Bounds on the magnetization curve of the spin-1/2 Heisenberg antiferromagnet on a planar tiling (3.4³; 4³.6), J = (1/2, 1, 3/4)

Spins 1/2 sit on an infinite planar tiling with the polygons (3.4³; 4³.6) around its vertices. Its 2D cell has twelve sites (A1 to A6, B1 to B6), and B2(0,−1) is B2 shifted by (0,−1) cells. Each cell's 24 bonds form three symmetry classes:
class 1, J₁ = 1/2: A1–B2(0,−1), A1–B6, A2–B1, A2–B4, A3–B3, A3–B5(−1,1), A4–B1, A4–B4, A5–B2, A5–B6(0,1), A6–B3(1,−1), A6–B5 (making squares)
class 2, J₂ = 1: B1–B2, B1–B3, B2–B3, B4–B5, B4–B6, B5–B6 (making triangles)
class 3, J₃ = 3/4: A1–A2, A1–A6(−1,0), A2–A3, A3–A5(−1,0), A4–A5, A4–A6 (making hexagons)
H = Σ J Sᵢ·Sⱼ − h Σ Sᶻᵢ counts each bond once, with ħ = 1. Bound the ground-state energy per site e at every h ≥ 0, and the field h* at which all spins become polarized.

Decimal bounds and ranges are rounded outwards (lower ends down, upper ends up), the cone's coefficient of sin²θ up and its highest h down. Gaps and the trial energy's size come from the rounded bounds.

Let c₁, c₂, c₃ be the mean of ⟨S·S⟩ over each class, and m that of ⟨Sᶻ⟩, which by site letter is m = (1/2)m(A) + (1/2)m(B). Then e = (1/2)c₁ + (1/2)c₂ + (3/8)c₃ − hm. A piece with total spin T has Tᶻ ≤ T, so any rising line under its levels, plotted against T, is an operator inequality in Tᶻ. Averaged over the piece's symmetry copies, it holds for these means in any state. S₁, S₂, … are a piece's spins as listed, and a sum of spins shares its letter with its quantum number.

The bond A1–B2(0,−1) has levels −3/4, 1/4 at T = 0, 1, so c₁ ≥ max[−3/4, m(A) + m(B) − 3/4].
The bond B1–B2 likewise gives c₂ ≥ max[−3/4, 2m(B) − 3/4].
The bond A1–A2 likewise gives c₃ ≥ max[−3/4, 2m(A) − 3/4].
(a) On the triangle {B1, B2, B3}, T = S₁+S₂+S₃ gives S₁·S₂ + S₁·S₃ + S₂·S₃ = (1/2)T(T+1) − 9/8. Its lowest level for each T is −3/4, 3/4 at T = 1/2, 3/2, and Tᶻ averages to 3m(B). So
  3c₂ ≥ max[−3/4, (9/2)m(B) − 3/2].
(b) On the four-arm star {A1, A2, B6, A6(−1,0), B2(0,−1)}, K = S₂+S₃+S₄+S₅ and T = S₁+K give S₁·K = (1/2)T(T+1) − (1/2)K(K+1) − 3/8. Its lowest level for each T is −1, −3/2, 1 at T = 1/2, 3/2, 5/2, and Tᶻ averages to 3m(A) + 2m(B). So
  2c₁ + 2c₃ ≥ max[−3/2, (15/2)m(A) + 5m(B) − 21/4].
(c) On the square {A1, A5(0,−1), B6, B2(0,−1)} (opposite corners first), K = S₁+S₂, L = S₃+S₄ and T = K+L give K·L = (1/2)T(T+1) − (1/2)L(L+1) − (1/2)K(K+1). Its lowest level for each T is −2, −1, 1 at T = 0, 1, 2, and Tᶻ averages to 2m(A) + 2m(B). So
  4c₁ ≥ max[−2, 2m(A) + 2m(B) − 2, 4m(A) + 4m(B) − 3].

Minimizing e under these, with c₁ ≤ 1/4, c₂ ≤ 1/4, c₃ ≤ 1/4, |m(A)| ≤ 1/2 and |m(B)| ≤ 1/2, gives a broken line:
h | optimal c₁, c₂, c₃ | optimal m(A), m(B) | e ≥
0 to 1/8 | −1/2, −1/4, −1/4 | −1/6, 1/6 | −15/32
1/8 to 2 | −1/3, −1/4, −5/12 | 1/6, 1/6 | −43/96 − (1/6)h
2 to 5/2 | −1/4, 1/16, −1/2 | 1/8, 3/8 | −9/32 − (1/4)h
above 5/2 | 1/4, 1/4, 1/4 | 1/2, 1/2 | 11/32 − (1/2)h
As e is concave in h, and its slope is at least −1/2, only the corners need proof, each by a positive combination of the inequalities:
  h = 0: e = (1/2)c₂ + (3/8)(c₁ + c₃) + (1/8)c₁ ≥ −1/8 − 9/32 − 1/16 = −15/32
  h = 1/8: e = (1/2)c₂ + (3/8)(c₁ + c₃) + (1/16)(2c₁ − m(A) − m(B)) ≥ −1/8 − 9/32 − 1/16 = −15/32
  h = 2: e = (3/8)(c₃ − 2m(A)) + (1/4)(2c₂ − 3m(B)) + (1/4)(2c₁ − m(A) − m(B)) ≥ −9/32 − 1/4 − 1/4 = −25/32
  h = 5/2: e = (1/2)(c₁ − m(A) − m(B)) + (3/8)(c₃ − 2m(A)) + (1/4)(2c₂ − 3m(B)) ≥ −3/8 − 9/32 − 1/4 = −29/32

Trial states give upper bounds. In the cone state the spins have azimuth 0° at A1, 165° at A2, 0° at A3, 115° at A4, 280° at A5, 280° at A6, 320° at B1, 80° at B2, 200° at B3, 320° at B4, 80° at B5, 200° at B6, advancing by 115° and 235° per cell along the axes, and one polar angle θ. So e ≤ −0.2684 sin²θ + (11/32) cos²θ − (1/2)h cos θ, which is least at cos θ ≈ 0.4084 h, up to 1.
State 1 has all spins up: c₁ = 1/4, c₂ = 1/4, c₃ = 1/4 and m = 1/2, so e ≤ 11/32 − (1/2)h.

The pieces are added one at a time below. Gaps are relative to 0.268, the size of the trial energy at h = 0. The last column is what the inequalities allow once e is at most the trial energy, before that is rounded.
h | e ≥ from bonds | with (a) | with (b) | with (c) | e ≤ | gap | m over its saturated value
0 | −1.032 | −0.782 | −0.500 | −0.469 | −0.268 (cone) | 75% | ≤ 0.52
0.5 | −1.032 | −0.782 | −0.546 | −0.532 | −0.293 (cone) | 89% | ≤ 0.62
1 | −1.032 | −0.782 | −0.636 | −0.615 | −0.370 (cone) | 91% | ≤ 0.72
1.5 | −1.032 | −0.823 | −0.726 | −0.698 | −0.498 (cone) | 75% | 0.04 to 0.82
2 | −1.032 | −0.865 | −0.816 | −0.782 | −0.676 (cone) | 40% | 0.22 to 0.92

Above h = 5/2 the lower bound equals the polarized state's energy, so h* ≤ 5/2. The cone is lower than that state up to h = 2.448. So 2.448 ≤ h* ≤ 2.500.